Beyond T2 with three-electron density matrices: H₃PNH₂⁺ with N–H at 2 Å, (6e, 6o)

The model geometry is Cs, with these bond lengths in Å: P–N 1.63; N–H1, N–H2 1.01; P–H3 1.41; P–H4, P–H5 1.40. Angles: H3–P–N 118°, H4–P–N 109°, H1–N–P 122°. Dihedrals: H3–P–N–H1 82°, H4–P–N–H1 −39°, H5–P–N–H1 −157°. From there N–H1 and N–H2 are set to 2 Å, the pieces moving rigidly. H is the Coulomb Hamiltonian of 6 electrons in the 6 natural orbitals of a ¹A′ CASSCF/cc-pVDZ solution, with 10 inner orbitals (8 a′, 2 a″) kept full. This finite model is defined by its integrals in double precision, and its lower bounds say nothing about the continuum.

Orbitals (Cs labels; main atomic weights):
1 (a′): σ(P–H3); H3 1s 46%, P 3p 39%
2 (a″): σ(N–H); N 2p 54%, H1/H2 1s 43%
3 (a′): σ(N–H); N 2p 56%, H1/H2 1s 37%
4 (a′): σ*(N–H); H1/H2 1s 60%, N 2p 31%
5 (a″): σ*(N–H); H1/H2 1s 56%, N 2p 42%
6 (a′): σ*(P–H3); H3 1s 49%, P 3p 27%

The determinant Φ with occupations |222000⟩ lies at −397.4047 hartree. E is H's lowest singlet eigenvalue, in millihartree (mEh) from there, and −E will be called the correlation energy. How much of the gap that the two-electron conditions leave do the four three-electron conditions close, and which of them matter?

Energy bounds are rounded outwards (lower ones down, upper ones up). The gaps and percentages that follow come from the printed numbers.

⟨H⟩ is linear in the one- and two-electron density matrices (the moments), so its minimum under conditions that every state obeys is a lower bound, here certified in interval arithmetic. The minimizing moments are called the optimum. With annihilators a, occupations n = a†a and their total N, ⟨B†B⟩ ≥ 0 for any linear combination B of monomials aa (D), a†a† (Q) or a†a (G). For aaa (T1) or a†aa (T2), the three-electron terms cancel in ⟨B†B + BB†⟩ ≥ 0. The moments are spin-invariant, and obey the sum rules ⟨X(N − 6)⟩ = ⟨XS_z⟩ = 0 for X = 1 or a†a.

Full CI (95 ¹A′ functions) gives a state Ψ with the leading weights |222000⟩ 0.662, |211110⟩ 0.130, |220200⟩ 0.094, |202020⟩ 0.053, |200220⟩ 0.028, |202200⟩ 0.016. Ψ proves E ≤ −195.6032 and is numerically exact, so a lower bound's gap to that is its own slack. With two-electron moments alone:
conditions | E ≥ | gap | gap over −E | seconds
DQG | −201.60 | 5.9968 | 3.1% | 0.07
DQG+T1 | −196.488 | 0.8848 | 0.45% | 0.1
DQG+T1+T2 | −195.876 | 0.2728 | 0.14% | 0.5

T1 and T2 each ask only that a sum of two squares be positive. With three-electron moments as further unknowns, each square can be held positive alone: ⟨B†B⟩ ≥ 0 for B of type aaa (D3) and a†a†a† (Q3), which add up to T1, and a†aa (E3) and a†a†a (F3), which add up to T2. The sum rules, now also with X = a†a†aa, tie the 20 electron triples to the 15 pairs. The unknowns grow from 204 to 1,579, and the new conditions are matrices of these sizes, by spatial symmetry.
operators | a′ | a″
D3, Q3, spin 1/2 | 36 | 34
D3, Q3, spin 3/2 | 8 | 12
E3, F3, spin 1/2 | 112 | 104
E3, F3, spin 3/2 | 44 | 46

Each line below adds some of them to DQG+T1+T2. An eigenvalue is the least value of a condition's mean square over B with coefficients of norm 1, and the last column has those below −10⁻⁵ of the conditions left out, at the optimum found. That optimum is uncertified. Its three-electron moments do not enter ⟨H⟩ and need not be unique, so one violated inequality can sometimes be mended at no cost, even where the whole condition cannot.
added | E ≥ | gap over −E | share of the DQG+T1+T2 gap closed | seconds | eigenvalues
D3 and Q3 | −195.856 | 0.13% | 7.3% | 3.5 | E3 −0.0042, F3 −0.0039
E3 | −195.6095 | 0.0032% | 98% | 4.4 | Q3 −0.00035, F3 −0.00051
F3 | −195.6133 | 0.0052% | 96% | 4.7 | D3 −0.00055, E3 −0.00072
E3 and F3 | −195.6058 | 0.0013% | 99.0% | 5.3 | –
all four | −195.6057 | 0.0013% | 99.1% | 5.8 | –

With D3 and Q3, the optimum violates E3, for example on orbitals 1 [σ(P–H3)], 2, 3 [σ(N–H)], 5 [σ*(N–H)] and 6 [σ*(P–H3)]. Take B₁ = a†₁↓a₆↑a₅↑ and B₂ = a†₃↓a₃↑a₂↑.
rounded mean of | Ψ | optimum
B₁†B₁ = (1−n₁↓)n₅↑n₆↑ = n₅↑n₆↑ − n₁↓n₅↑n₆↑ | 0.0015 | 0.0015
B₂†B₂ = n₂↑n₃↑(1−n₃↓) | 0.0011 | 0.0010
B₁†B₂ = a†₅↑a†₆↑a₁↓a†₃↓a₃↑a₂↑ = −a†₃↓a†₅↑a†₆↑a₃↑a₂↑a₁↓ | 0.0000 | 0.0017
In the last column the cross term's size exceeds the Cauchy–Schwarz limit √(0.0015×0.0010) = 0.0012. For B = B₁ − B₂, ⟨B†B⟩ = 0.0015 + 0.0010 − 2×0.0017 = −0.0009, against 0.0026 in Ψ. T2 lets this pass, because the optimum's ⟨BB†⟩ is about 0.84, which makes up for it. Imposing this 2×2 block alone gains next to nothing.

The optima can be compared with Ψ. In this selection, n with no arrow counts both spins, and S is an orbital's spin.
rounded mean of | Ψ | all four | DQG+T1+T2 | DQG
n₁ | 1.981 | 1.981 | 1.980 | 1.979
n₂ | 1.669 | 1.669 | 1.670 | 1.676
n₃ | 1.611 | 1.611 | 1.611 | 1.604
n₄ | 0.414 | 0.414 | 0.411 | 0.411
n₅ | 0.306 | 0.306 | 0.308 | 0.309
n₆ | 0.020 | 0.020 | 0.020 | 0.021
a†₄↑a†₄↓a₃↓a₃↑ | −0.290 | −0.290 | −0.291 | −0.307
a†₅↑a†₅↓a₂↓a₂↑ | −0.242 | −0.242 | −0.244 | −0.261
a†₄↑a†₄↓a₂↓a₂↑ | −0.117 | −0.117 | −0.113 | −0.122
S₄·S₅ | −0.096 | −0.096 | −0.095 | −0.093
S₂·S₃ | −0.095 | −0.095 | −0.095 | −0.092

So −195.6057 ≤ E ≤ −195.6032. The three-electron conditions divide the gap by about 0.2728/0.0025 = 109, for 12 times the run time.